An SU(N) antiferromagnet on a graph of seven sites and eleven bonds

Each site has one of N colours A, B, …, and Pᵢⱼ swaps two sites. Enclose the lowest eigenvalue E₀ of
  (a) H = P₁₂ + P₁₃ + P₂₃ + 4P₂₄ + P₂₅ + 3P₂₆ + 3P₃₅ + P₃₆ + 4P₃₇ + 4P₄₆ + 4P₅₇, with N = 3
  (b) H = 3P₁₂ + 3P₁₃ + 3P₂₃ + P₂₄ + P₂₅ + 3P₂₆ + 3P₃₅ + P₃₆ + P₃₇ + 3P₄₆ + 3P₅₇, with N = 3
  (c) H = 2P₁₂ + 2P₁₃ + 3P₂₃ + 3P₂₄ + 3P₂₅ + 3P₂₆ + 3P₃₅ + 3P₃₆ + 3P₃₇ + 2P₄₆ + 2P₅₇, with N = 3

Bounds are rounded outwards (lower ones down, upper ones up). Percentages come from the rounded numbers as printed.

(a) Each swap is ±1, so E₀ ≥ −27. A group of sites is classified by Young diagrams of at most N rows, written by their row lengths. The sum of the swaps of a new site with the group equals the content of the new box, its column minus its row (Jucys and Murphy). Too few colours forbid the lowest contents. Split H into the left sides of
  P₁₂ + P₂₄ + P₂₆ ≥ −2: site 2's box has content at least 1 − N = −2
  P₂₃ + P₂₄ + P₂₆ ≥ −2: site 2's box has content at least −2
  P₁₃ + P₃₅ + P₃₇ ≥ −2: site 3's box has content at least −2
  P₂₅ + P₃₅ + P₅₇ ≥ −2: site 5's box has content at least −2
  P₂₆ + P₃₆ + P₄₆ ≥ −2: site 6's box has content at least −2
  2P₂₄ + P₃₅ + 3P₃₇ + 3P₄₆ + 3P₅₇ ≥ −12
The shared terms add up: 2 + 1 + 1 = 4 for P₂₄; 1 + 1 + 1 = 3 for P₃₅, P₂₆; 3 + 1 = 4 for P₃₇, P₄₆, P₅₇. So E₀ ≥ −22.

For an upper bound, take the antisymmetric states of colours A on site 1; ABC on sites 2, 4 and 6; ABC on sites 3, 5 and 7. A swap is −1 within a group, and between groups its mean is the chance that the two colours agree. So ⟨H⟩ = 1/3 + 1/3 + 1/3 + 4·(−1) + 1/3 + 3·(−1) + 3·(−1) + 1/3 + 4·(−1) + 4·(−1) + 4·(−1) = −61/3 ≤ −20.3333.

Hence −22 ≤ E₀ ≤ −20.3333, a gap of 5.7% of the trial energy's depth below the spectrum's mean (at 9). Numerically (uncertified) E₀ ≈ −20.5815, so the lower bound has 85% of the slack.

(b) Each swap is ±1, so E₀ ≥ −25. The swaps of two new sites with a group add up to their two contents minus their own swap, which must be 1 if their boxes share a row and −1 if they share a column. Split H into the left sides of
  (1/2)(P₁₂ + P₁₃ + P₂₅ + P₃₅) ≥ −1: adding 1 and 5 to {2, 3} gives at least 1 − 2 − 1 from (1, 1), −1 + 0 − 1 from (2)
  (1/2)(P₁₂ + P₁₃ + P₂₆ + P₃₆) ≥ −1: adding 1 and 6 to {2, 3} gives at least 1 − 2 − 1 from (1, 1), −1 + 0 − 1 from (2)
  (1/2)(P₁₂ + P₂₃ + P₂₆) ≥ −1: site 2's box has content at least −2
  (1/2)(P₁₂ + P₂₅ + P₂₆ + P₁₃ + P₃₅ + P₃₆) ≥ −3/2: adding 2 and 3 to {1, 5, 6} gives at least 1 + 2 − 1 from (1, 1, 1), 0 − 2 − 1 from (2, 1), −1 + 0 − 1 from (3)
  P₁₂ + P₂₃ + P₂₄ + P₂₆ ≥ −2: site 2's box has content at least −2
  (1/2)(P₁₃ + P₂₃ + P₃₅) ≥ −1: site 3's box has content at least −2
  P₁₃ + P₂₃ + P₃₅ + P₃₇ ≥ −2: site 3's box has content at least −2
  (1/2)P₂₆ + (1/2)P₃₅ + 3P₄₆ + 3P₅₇ ≥ −7
Here 1/2 + 1/2 + 1/2 + 1/2 + 1 = 3 for P₂₆, P₃₅, P₁₂, P₁₃; 1/2 + 1/2 = 1 for P₂₅, P₃₆; 1/2 + 1 + 1/2 + 1 = 3 for P₂₃. So E₀ ≥ −33/2 = −16.5.

For an upper bound, take the antisymmetric states of colours ABC on sites 1, 2 and 3; AC on sites 4 and 6; AC on sites 5 and 7. So ⟨H⟩ = 3·(−1) + 3·(−1) + 3·(−1) + 1/3 + 1/3 + 3·(1/3) + 3·(1/3) + 1/3 + 1/3 + 3·(−1) + 3·(−1) = −35/3 ≤ −11.6666.

Hence −16.5 ≤ E₀ ≤ −11.6666, a gap of 24% of the trial energy's depth below the spectrum's mean (at 25/3). Numerically E₀ ≈ −13.9578, so the lower bound has 53% of the slack.

(c) Each swap is ±1, so E₀ ≥ −29. Split H into the left sides of
  P₂₃ + P₂₄ + P₃₆ + P₄₆ ≥ −2: adding 2 and 6 to {3, 4} gives at least 1 − 2 − 1 from (1, 1), −1 + 0 − 1 from (2)
  P₂₃ + P₂₅ + P₃₇ + P₅₇ ≥ −2: adding 2 and 7 to {3, 5} gives at least 1 − 2 − 1 from (1, 1), −1 + 0 − 1 from (2)
  P₁₂ + P₂₄ + P₂₆ ≥ −2: site 2's box has content at least −2
  P₁₂ + P₂₃ + P₂₄ + P₂₅ + P₂₆ ≥ −2: site 2's box has content at least −2
  P₁₃ + P₃₅ + P₃₇ ≥ −2: site 3's box has content at least −2
  P₁₃ + P₃₅ + P₃₆ + P₃₇ ≥ −2: site 3's box has content at least −2
  P₂₅ + P₃₅ + P₅₇ ≥ −2: site 5's box has content at least −2
  P₂₆ + P₃₆ + P₄₆ ≥ −2: site 6's box has content at least −2
Here 1 + 1 + 1 = 3 for P₂₃, P₂₄, P₃₆, P₂₅, P₃₇, P₂₆, P₃₅; 1 + 1 = 2 for P₄₆, P₅₇, P₁₂, P₁₃. So E₀ ≥ −16.

For an upper bound, take the antisymmetric states of colours A on site 1; ABC on sites 2, 4 and 6; ABC on sites 3, 5 and 7. So ⟨H⟩ = 2·(1/3) + 2·(1/3) + 3·(1/3) + 3·(−1) + 3·(1/3) + 3·(−1) + 3·(−1) + 3·(1/3) + 3·(−1) + 2·(−1) + 2·(−1) = −35/3 ≤ −11.6666.

Hence −16 ≤ E₀ ≤ −11.6666, a gap of 20% of the trial energy's depth below the spectrum's mean (at 29/3). Numerically E₀ ≈ −13.6625, so the lower bound has 54% of the slack.